Carrying a lower bound's operators from one geometry to the next: 4 electrons in 5 orbitals of carbonyl ylide with its C1–O and O–C3 bonds stretched to 1.80 Å

Carbonyl ylide (C₂H₄O, SMILES C=[O+][CH2-], with its heavy atoms numbered from the left), with its C1–O and O–C3 bonds stretched from 1.29 to 1.80 Å. We keep 4 electrons in 5 localized RHF/def2-SVP orbitals, and freeze the other 20. Filled in the mean field: 1 = σ(C1–O–C3), 2 = p(C1) − p(C3). Empty: 3 = π*(C1–O–C3), 4 = σ*(C1–O), 5 = σ*(O–C3).

Let a_p and b_p remove an up and a down electron from orbital p, and E_pq = a_p†a_q + b_p†b_q. Then H = Σ h_pq E_pq + ½ Σ (pq|rs) (E_pq E_rs − δ_qr E_ps) is defined by these rounded integrals, with h_pq = h_qp and (pq|rs) = (qp|rs) = (rs|pq). Any others are set to zero. That can drop small repulsion integrals, apart from their mean field, which we add to h. With that and the rounding, this H is only a model of the active space. Energies are in millihartree.
h11 = −1717, h22 = −1167, h33 = −1258, h44 = −1233, h55 = −1233, h14 = 42, h15 = 42, h45 = 54
(11|11) = 553, (11|22) = 300, (11|33) = 372, (11|44) = 468, (11|55) = 468, (22|22) = 340, (22|33) = 344, (22|44) = 330, (22|55) = 330, (33|33) = 378, (33|44) = 380, (33|55) = 380, (44|44) = 600, (44|55) = 309, (55|55) = 600
(12|12) = 10, (13|13) = 10, (14|14) = 108, (15|15) = 108, (23|23) = 162, (24|24) = 14, (25|25) = 14, (34|34) = 18, (35|35) = 18, (45|45) = 12
(11|14) = −87, (11|15) = −87, (11|45) = 31, (22|14) = 26, (22|15) = 26, (22|45) = −3, (33|14) = −7, (33|15) = −7, (33|45) = 6, (44|14) = 31, (44|15) = −90, (44|23) = 125, (44|45) = 13, (55|14) = −90, (55|15) = 31, (55|23) = −125, (55|45) = 13
(12|24) = 7, (12|25) = 7, (12|34) = 8, (12|35) = −8, (13|24) = 6, (13|25) = −6, (13|34) = 2, (13|35) = 2, (14|15) = 35, (14|23) = 58, (14|45) = −22, (15|23) = −58, (15|45) = −22, (24|34) = 13, (25|35) = −13

E₀ is the lowest energy of this finite-basis H for 4 electrons with total spin 0. ⟨H⟩ is linear in the moments γ_pq = ⟨E_pq⟩ and Γ(pq|rs) = ⟨E_pq E_rs⟩ − δ_qr γ_ps, the spin-free one- and two-electron reduced density matrices (RDMs). As H is real, we can take the state to be real, with γ_pq = γ_qp and Γ(pq|rs) = Γ(rs|pq) = Γ(qp|sr). Minimizing ⟨H⟩ over all values of the moments that meet a chosen set of necessary conditions is a semidefinite program, and gives a lower bound (the variational 2-RDM method, or bootstrap).

Our operators are the excitations E_pq, the triplet excitations M_pq = √6 b_p†a_q, the singlet pairs S_pq = b_q a_p + b_p a_q, the triplet pairs T_pq = √6 a_q a_p, the hole pairs S† and T†, and c_p = √2 a_p and c†. The square roots only clear fractions. Averaging a state over all directions of its spin leaves γ and Γ unchanged, so we always do so, for trial states too. Then γ and Γ determine the averages of our operators' products. Normal ordering gives
⟨E_pq†E_rs⟩ = δ_pr γ_qs + Γ(qp|rs)
⟨M_pq†M_rs⟩ = 3δ_pr γ_qs − Γ(qp|rs) − 2Γ(qs|rp)
⟨S_pq†S_rs⟩ = Γ(pr|qs) + Γ(ps|qr)
For holes, add 2δ_pq w_rs + 2δ_rs w_pq − δ_ps w_rq − δ_rq w_ps to each Γ(pq|rs), where w = δ − γ.

The N-representability conditions that we impose are:
- Sum rules, two for the number of electrons and one for the total spin: Σ γ_pp = 4, Σ_r Γ(pq|rr) = 3γ_pq and Σ_r Γ(pr|rq) = 0.
- Box bounds: 0 ≤ γ_pp ≤ 2, 0 ≤ Γ(pp|qq) ≤ 4, and any other γ is within ±1 and Γ within ±2.
- ⟨A†A⟩ ≥ 0 for each single operator A above.
- The square O†O has ⟨O†O⟩ ≥ 0 for every real combination O of the operators in a chosen basis, so that their moment matrix ⟨A†B⟩ is positive semidefinite. It has a block for each type of operator, and the constant 1 counts as type E. Complete blocks give the P (S, T), Q (S†, T†) and G (E, M) conditions.

This H is small enough to diagonalize, so we do that first. To make a trial state, we take the main kets of the exact lowest state, and optimize and round their amplitudes. This trial state, which we don't normalize, gives an upper bound. In its kets, pq creates the singlet pair a_p†b_q† + a_q†b_p†, and pp creates a_p†b_p†.
ψ = 50|11 22⟩ − 32|11 33⟩ − 5|22 44⟩ − 5|22 55⟩ + 4|33 44⟩ + 4|33 55⟩ + 2|12 34⟩ − 2|12 35⟩ − 2|14 33⟩ − 2|15 33⟩ + |14 22⟩ + |15 22⟩ − |22 45⟩
Its energy is U ≈ −3831.402, and its correlation energy, counted from its first ket, is 136. The orbitals hold 1.94, 1.41, 0.59, 0.03 and 0.03 electrons. By the gap we mean U minus the lower bound, and by a gain or loss a rise or fall of the lower bound. We also solve with complete blocks beforehand, and use that bound and E₀ to judge our progress and decide when to stop.

We start with these operators in the basis:
Complete blocks: E, M
The bound is then −3864.6.

At each step we look for single operators or small groups that would rule out the current minimizer, and shortlist them, mainly by cheap estimates that use ψ. We try each candidate by solving again, and keep the one that raises the bound most per operator. Those that we show or work through are picked afterwards: the winner, and a sample that favours large gains and violations. Choices are made before rounding, and ties or very near ties are broken arbitrarily. Gains, losses and computed bounds follow from the rounded gaps, so a very small gain or loss shows as zero. Moments, matrix entries, weights and other diagnostics are each rounded from unrounded values, so they can disagree in the last digits, or show as zero when small. Numbers are computed in floating point unless they are called proved. Proved bounds are rounded outwards, and the windows between them come from the printed numbers, as do percentages. By the minimizer we mean the optimal moments, taken near their analytic centre if they aren't unique.

In tables, O combines the new operators, and perhaps some already in the basis, so that its square has a negative average at the minimizer.

Steps 1 and 2, showing only what we keep:
step | gap | add | O | ⟨O†O⟩ | in ψ | gain
1 | 33.2 | S11, S44, S55 | S44 + S55 + 0.4 S11 | −0.47 | 0.13 | 6.6
2 | 26.60 | S22, S33 | S33 + S44 + 0.7 S22 | −0.79 | 0.064 | 4.00

The dual solution is a certificate: it writes ⟨H⟩ as the bound plus nonnegative terms, such as weighted squares. A term's slack is its value in ψ, so the slacks add up to the gap and show where the bound, or ψ, falls short. In a tight certificate, an operator's square can therefore have a large weight only if the operator nearly annihilates ψ. A certificate's split into squares isn't unique, so squares that we quote in different places can come from different splits.

Step 3. The gap is 22.60. We try 9 candidates, and show 4.
Terms with most slack, taking at most one from each block: the square of E55 − 0.77 E23 − 0.58 E32 − 2 + … with weight 164 has 7; the square of M13 + 0.76 M34 + 0.76 M35 − 0.63 M24 + … with weight 4.7 has 1.6.
(a) The minimizer has Γ(24|34) = −0.11 (0.00 in ψ; coefficient 26 in ⟨H⟩, counting every term with this moment), Γ(22|33) = 0.01, Γ(23|32) = 0.01 and Γ(44|44) = 0.06. For O = S23 + 0.8 S44,
⟨O†O⟩ = [Γ(22|33) + Γ(23|32)] + 1.28Γ(44|44) + 3.2Γ(24|34) = 0.02 + 0.08 − 0.35 = −0.25, against 0.033 in ψ.
Adding S23 gains 2.68.
(b) The minimizer has Γ(11|11) = 1.872 (1.93 in ψ), Γ(15|15) = −0.285 (−0.21 in ψ; coefficient 108 in ⟨H⟩), γ11 = 1.911, γ44 = 0.06, γ55 = 0.06, Γ(14|14) = −0.29, Γ(45|45) = 0.03 and Γ(55|55) = 0.06. For O = S11† + 0.14 S55† + 0.1 S44†,
⟨O†O⟩ = [4 − 4γ11 + 2Γ(11|11)] + 0.0196[4 − 4γ55 + 2Γ(55|55)] + 0.01[4 − 4γ44 + 2Γ(44|44)] + 0.56Γ(15|15) + 0.4Γ(14|14) + 0.056Γ(45|45) = 0.100 + 0.076 + 0.039 − 0.160 − 0.116 + 0.002 = −0.059, against 0.011 in ψ.
Adding S11†, S44† and S55† gains 1.15.
Gains from other candidates: S45 → 0.45; T14 and T15 → 0.25.
We keep S23, which takes a singlet pair from p(C1) − p(C3) and π*(C1–O–C3). The new certificate has S23 in the square of S23 + 0.55 S44 − 0.55 S55, with weight 9.2, and its cross terms with S23 supply 20 of the coefficient 26 of Γ(24|34) in ⟨H⟩.

With 6 operators added, the gap is 19.92. We stop here, and accept this gap against the 13.03 that complete blocks would leave. We try removing each operator in turn, and drop 16 that add little. We keep these, with a gap of 20.31:
Block E: all but E42, E44 and E52
Block M: M11, M14, M15, M22, M23, M32, M33, M41, M45, M51, M54, M55
Block S: S11, S22, S23, S33, S44, S55

The sum-of-squares certificate for the conditions that we chose, rounded to rational numbers and verified in exact arithmetic, proves E₀ ≥ −3851.71. These are some of its main squares:
weight | operator | slack
212 | E55 − 0.66 E23 + 0.5 E11 − 2 + … | 7.7
142 | E15 + 0.68 E14 + 0.37 E22 − 0.36 E11 + … | 3.3
38 | E22 + E33 − 0.54 E11 − 0.94 + … | 1.4
32 | M55 + 0.5 M11 + 0.5 M22 + 0.5 M33 + … | 0.6
Since E15 takes an electron from the nearly empty σ*(O–C3), it nearly annihilates ψ, and its square averages to only 0.031 there.
The sum E22 + E33 counts the electrons in p(C1) − p(C3) and π*(C1–O–C3) together, and that number fluctuates much less than its parts: its variance is 0 in ψ, against 0.83 for E22 alone.

With the trial state, we have proved −3851.71 ≤ E₀ ≤ −3831.40, a window of 20.31, or 15% of ψ's correlation energy. Our earlier diagonalization gave E₀ ≈ −3832.33, so the lower bound is off by 19.38 and the upper by 0.93.

The next geometry: 4 electrons in 5 orbitals of carbonyl ylide with its C1–O and O–C3 bonds stretched to 2.15 Å. The orbitals are now 1 = σ(C1–O–C3), 2 = p(C1) − p(C3), 3 = p(C1) + p(C3), 4 = σ*(C1–O), 5 = σ*(O–C3). We number each geometry's orbitals to match the last as well as we can, by their names, integrals and mean-field density, and carry each operator over by those numbers. H now has these integrals:
h11 = −1414, h22 = −1082, h33 = −1132, h44 = −1176, h55 = −1176, h14 = 19, h15 = 19, h45 = 47
(11|11) = 454, (11|22) = 269, (11|33) = 303, (11|44) = 411, (11|55) = 411, (22|22) = 326, (22|33) = 338, (22|44) = 302, (22|55) = 302, (33|33) = 358, (33|44) = 334, (33|55) = 334, (44|44) = 547, (44|55) = 283, (55|55) = 547
(12|12) = 9, (13|13) = 9, (14|14) = 113, (15|15) = 113, (23|23) = 193, (24|24) = 12, (25|25) = 12, (34|34) = 15, (35|35) = 15, (45|45) = 14
(11|14) = −74, (11|15) = −74, (11|45) = 31, (22|14) = 31, (22|15) = 31, (22|45) = −7, (33|14) = 19, (33|15) = 19, (33|45) = −3, (44|14) = 32, (44|15) = −94, (44|23) = 132, (44|45) = 15, (55|14) = −94, (55|15) = 32, (55|23) = −132, (55|45) = 15
(12|24) = 6, (12|25) = 6, (12|34) = 8, (12|35) = −8, (13|24) = 7, (13|25) = −7, (13|34) = 5, (13|35) = 5, (14|15) = 34, (14|23) = 70, (14|45) = −27, (15|23) = −70, (15|45) = −27, (24|34) = 12, (25|35) = −12

As before, we first diagonalize H, solve with complete blocks, and make a trial state:
ψ = 50|11 22⟩ − 39|11 33⟩ − 7|22 44⟩ − 7|22 55⟩ + 7|33 44⟩ + 7|33 55⟩ + 3|12 34⟩ − 3|12 35⟩ − 2|22 45⟩ − |14 33⟩ − |15 33⟩
Its energy is U ≈ −3357.288, and its correlation energy, counted from its first ket, is 203. The orbitals hold 1.89, 1.23, 0.77, 0.06 and 0.06 electrons, each rounded separately.

With the same 41 operators, the bound is −3395.3 and the gap is 38.0. This is what removing some of them would lose, for the last H and for this one:
operator | loss before | loss now
E12 | 72.1 | 64.1
E15 | 136.4 | 171.8
E35 | 9.7 | 12.8
E43 | 1.99 | 2.6
M15 | 5.77 | 5.5
M23 | 2.28 | 0.5

We add nothing here, and accept this gap against the 23.98 that complete blocks would leave. We try removing each operator in turn, and drop M11 and M23, which add little. The gap is then 38.9.

The sum-of-squares certificate for the conditions that we chose, rounded to rational numbers and verified in exact arithmetic, proves E₀ ≥ −3396.2. These are some of its main squares:
weight | operator | slack
233 | E55 − 0.59 E23 − 0.54 E32 − 2.01 + … | 15.6
97 | E14 + 0.85 E15 + 0.47 E22 − 0.39 + … | 8.7
27 | E22 + 0.98 E33 − 0.44 E54 − 1.21 + … | 1.1
14 | S33 + 0.77 S22 + 0.2 S44 + 0.17 S55 + … | 0.2
Since E14 takes an electron from the nearly empty σ*(C1–O), it nearly annihilates ψ, and its square averages to only 0.053 there.
The sum E22 + E33 counts the electrons in p(C1) − p(C3) and p(C1) + p(C3) together, and that number fluctuates much less than its parts: its variance is 0 in ψ, against 0.93 for E22 alone.
To see why S33 and S22 go together, note that S33|11 33⟩ = S22|11 22⟩. These kets have amplitudes −39 and 50 in ψ, so they cancel in S33 + 0.78 S22. Its square averages to 0.013 in ψ, against 1.5 for S33 alone.

With the trial state, we have proved −3396.2 ≤ E₀ ≤ −3357.2, a window of 39.0, or 19% of ψ's correlation energy. Our earlier diagonalization gave E₀ ≈ −3360.1, so the lower bound is off by 36.1 and the upper by 2.9.

The next geometry: 4 electrons in 5 orbitals of carbonyl ylide with its C1–O and O–C3 bonds stretched to 3.15 Å. The orbitals are now 1 = sp(C1) − sp(C3), 2 = px(C1) − px(C3), 3 = px(C1) + px(C3), 4 = py(O), 5 = p(C1) − p(C3). H now has these integrals:
h11 = −1064, h22 = −1009, h33 = −1043, h44 = −712, h55 = −1095, h14 = −89
(11|11) = 285, (11|22) = 263, (11|33) = 281, (11|44) = 243, (11|55) = 316, (22|22) = 300, (22|33) = 322, (22|44) = 180, (22|55) = 298, (33|33) = 351, (33|44) = 185, (33|55) = 323, (44|44) = 700, (44|55) = 214, (55|55) = 368
(12|12) = 13, (13|13) = 14, (14|14) = 53, (15|15) = 194, (23|23) = 226, (24|24) = 2, (25|25) = 16, (34|34) = 2, (35|35) = 18, (45|45) = 28
(11|14) = 22, (22|14) = 36, (33|14) = 42, (44|14) = −136, (55|14) = 46
(12|24) = 5, (12|35) = 15, (13|25) = 15, (13|34) = 6, (15|23) = 181, (15|45) = 72, (23|45) = 67, (24|35) = 6, (25|34) = 6

As before, we first diagonalize H, solve with complete blocks, and make a trial state:
ψ = 50|11 22⟩ − 43|11 33⟩ − 36|22 55⟩ + 32|33 55⟩ + 25|12 35⟩ + 12|15 23⟩ + 8|14 22⟩ − 6|14 33⟩ − 4|25 34⟩ − 2|23 45⟩
Its energy is U ≈ −2900.919. The orbitals hold 1.23, 1.11, 0.89, 0.03 and 0.75 electrons, each rounded separately.

With the same 39 operators, the bound is −2957.9 and the gap is 57.0. This is what removing some of them would lose, for the last H and for this one:
operator | loss before | loss now
E14 | 320 | 190.0
E23 | 390 | 484
E43 | 2.2 | 22.7
E51 | 51.9 | 373
E54 | 10.7 | 47.4
M33 | 1.8 | 0.1
M55 | 1.6 | 5.1

Step 1. The gap is 57.0. We try 22 candidates, and show 6.
Terms with most slack: the square of E55 + 0.99 E33 + 0.95 E22 − 3.56 + … with weight 243 has 31; the square of S55 + 0.87 S22 + 0.44 S44 + 0.15 S11 + … with weight 4.7 has 9.
add | O | ⟨O†O⟩ | in ψ | gain
E52 | E13 + E25 + E52 + 0.9 E31 | −2.6 | 0.09 | 16.2
M24, M53 | M24 − 0.6 M53 | −1.1 | 0.54 | 0.9
M44 | M14 + 0.7 M44 + 0.4 M22 | −0.78 | 0.10 | 3.9
S14 | S14 − S33 − 0.7 S22 | −2.6 | 0.10 | 34.5
S15†, S23† | S23† + 0.9 S15† | −1.6 | 0.02 | 4.2
S15†, S23†, S45† | S23† + 0.9 S15† + 0.5 S45† | −2.5 | 0.16 | 7.2
We keep S14, which takes a singlet pair from sp(C1) − sp(C3) and py(O). Note that S14|14 22⟩ = S11|11 22⟩. These kets have amplitudes 8 and 50 in ψ, so they cancel in S14 − 0.16 S11. Its square averages to 0.00035 in ψ, against 0.045 for S14 alone. The new certificate has S14 in the square of S44 − 0.54 S14 + 0.08 S11 + …, with weight 134.

Step 2. The gap is 22.45. We try 22 candidates, and show 10.
Terms with most slack: the square of E25 + 0.72 E13 + 0.62 E31 + 0.29 E43 + … with weight 21 has 8; the square of S55 + 0.84 S22 + 0.34 S44 + 0.23 S11 + … with weight 4.9 has 7.
(a) The minimizer has Γ(13|52) = −0.86 (0.00 in ψ; coefficient 30 in ⟨H⟩). For A = E13, B = E25, C = E31 and D = E52,
⟨A†A⟩ = γ33 + Γ(13|31) = 1.32
⟨A†B⟩ = Γ(13|52) = −0.86, ⟨B†B⟩ = γ55 + Γ(25|52) = 1.34
⟨A†C⟩ = Γ(13|13) = −0.19, ⟨B†C⟩ = Γ(13|25) = −0.93, ⟨C†C⟩ = γ11 + Γ(13|31) = 1.61
⟨A†D⟩ = Γ(13|25) = −0.93, ⟨B†D⟩ = Γ(25|25) = −0.37, ⟨C†D⟩ = Γ(13|52) = −0.86, ⟨D†D⟩ = γ22 + Γ(25|52) = 1.50
So O = A + B + 0.9C + 0.9D has ⟨O†O⟩ = −2.3, against 0.05 in ψ.
Adding E52 gains 15.17.
(b) The minimizer has Γ(25|34) = −0.31 (0.00 in ψ; coefficient 12 in ⟨H⟩), Γ(23|32) = −0.59 (−0.22 in ψ; coefficient 226 in ⟨H⟩), Γ(24|35) = −0.12 (0.00 in ψ; coefficient 12 in ⟨H⟩), Γ(22|33) = 0.59, Γ(44|55) = 0.03 and Γ(45|54) = −0.03. For O = S23 + S45,
⟨O†O⟩ = [Γ(22|33) + Γ(23|32)] + [Γ(44|55) + Γ(45|54)] + 2[Γ(24|35) + Γ(25|34)] = 0.00 + 0.00 − 0.86 = −0.86, against less than 0.001 in ψ.
Adding S45 gains 2.55.
(c) The minimizer has Γ(12|53) = −0.56 (0.00 in ψ; coefficient 30 in ⟨H⟩) and Γ(13|52) = −0.86 (0.00 in ψ; coefficient 30 in ⟨H⟩). For A = M13 and B = M25,
⟨A†A⟩ = 3γ33 − 2Γ(11|33) − Γ(13|31) = 0
⟨A†B⟩ = −2Γ(12|53) − Γ(13|52) = 1.98, ⟨B†B⟩ = 3γ55 − 2Γ(22|55) − Γ(25|52) = 0.36
So O = A − 0.9B has ⟨O†O⟩ = −3.3, against 1.5 in ψ.
Adding M13 and M25 gains 2.49, though neither helps alone.
Gains from other candidates: M13, M25 and M31 → 3.40; M13 and M52 → 1.68; M23 → 0.00; S15 → 10.95; S15† and S23† → 7.81; S23† and S45† → 0.14; T13†, T25† and T34† → 0.09.
We keep E52, which moves an electron from px(C1) − px(C3) to p(C1) − p(C3). Note that E13|12 35⟩ = −E52|11 22⟩ and E13|15 23⟩ = −E52|11 22⟩. In ψ, |12 35⟩, |15 23⟩ and |11 22⟩ have amplitudes 25, 12 and 50, so they cancel in E13 + 0.74 E52. Its square averages to 0.023 in ψ, against 0.56 for E13 alone. The new certificate has E52 in the square of E13 + 0.76 E25 + 0.67 E52 + 0.46 E31 + …, with weight 14, and its cross terms with E52 supply 19 of the coefficient 30 of Γ(13|25) in ⟨H⟩.

Steps 3 to 5, showing only what we keep:
step | gap | add | O | ⟨O†O⟩ | in ψ | gain
3 | 7.28 | M25, M31 | M25 − 0.6 M31 | −1.3 | 0.60 | 1.83
4 | 5.45 | S15 | S23 + 0.9 S15 | −0.42 | <0.001 | 0.78
5 | 4.67 | M34 | M34 + 0.7 M25 − 0.5 M31 | −0.35 | 0.27 | 0.78

With 6 operators added, the gap is 3.89. We stop here, and accept this gap against the 2.413 that complete blocks would leave. We try removing each operator in turn, and drop 11 that add little. We keep these, with a gap of 4.17:
Block E: all but the constant, E33, E41, E42, E44 and E55
Block M: M15, M25, M31, M34, M51, M54
Block S: S11, S14, S15, S22, S23, S33, S44, S55

The sum-of-squares certificate for the conditions that we chose, rounded to rational numbers and verified in exact arithmetic, proves E₀ ≥ −2905.09. These are some of its main squares:
weight | operator | slack
133 | E15 + 0.84 E23 + 0.77 E32 + 0.68 E51 + … | 0.28
18 | E13 + 0.56 E52 + 0.18 E25 + 0.14 E43 + … | 0.90
17 | S33 + 0.82 S22 + 0.16 S55 + 0.15 S11 + … | 0.10
14 | E35 + 0.73 E21 + 0.41 E24 + 0.28 E12 + … | 0.21

With the trial state, we have proved −2905.09 ≤ E₀ ≤ −2900.91, a window of 4.18. Our earlier diagonalization gave E₀ ≈ −2901.15, so the lower bound is off by 3.94 and the upper by 0.24.

Here is a summary, with the gap that each H has if we give it the final basis, or complete blocks:
C1–O in Å | gap at first | added | dropped | kept | gap then | with the final basis | with complete blocks
1.8 | 33.2 | 6 | 16 | 41 | 20.31 | 1706 | 13.03
2.15 | 38.0 | 0 | 2 | 39 | 38.9 | 2126 | 23.98
3.15 | 57.0 | 6 | 11 | 34 | 4.17 | 4.17 | 2.413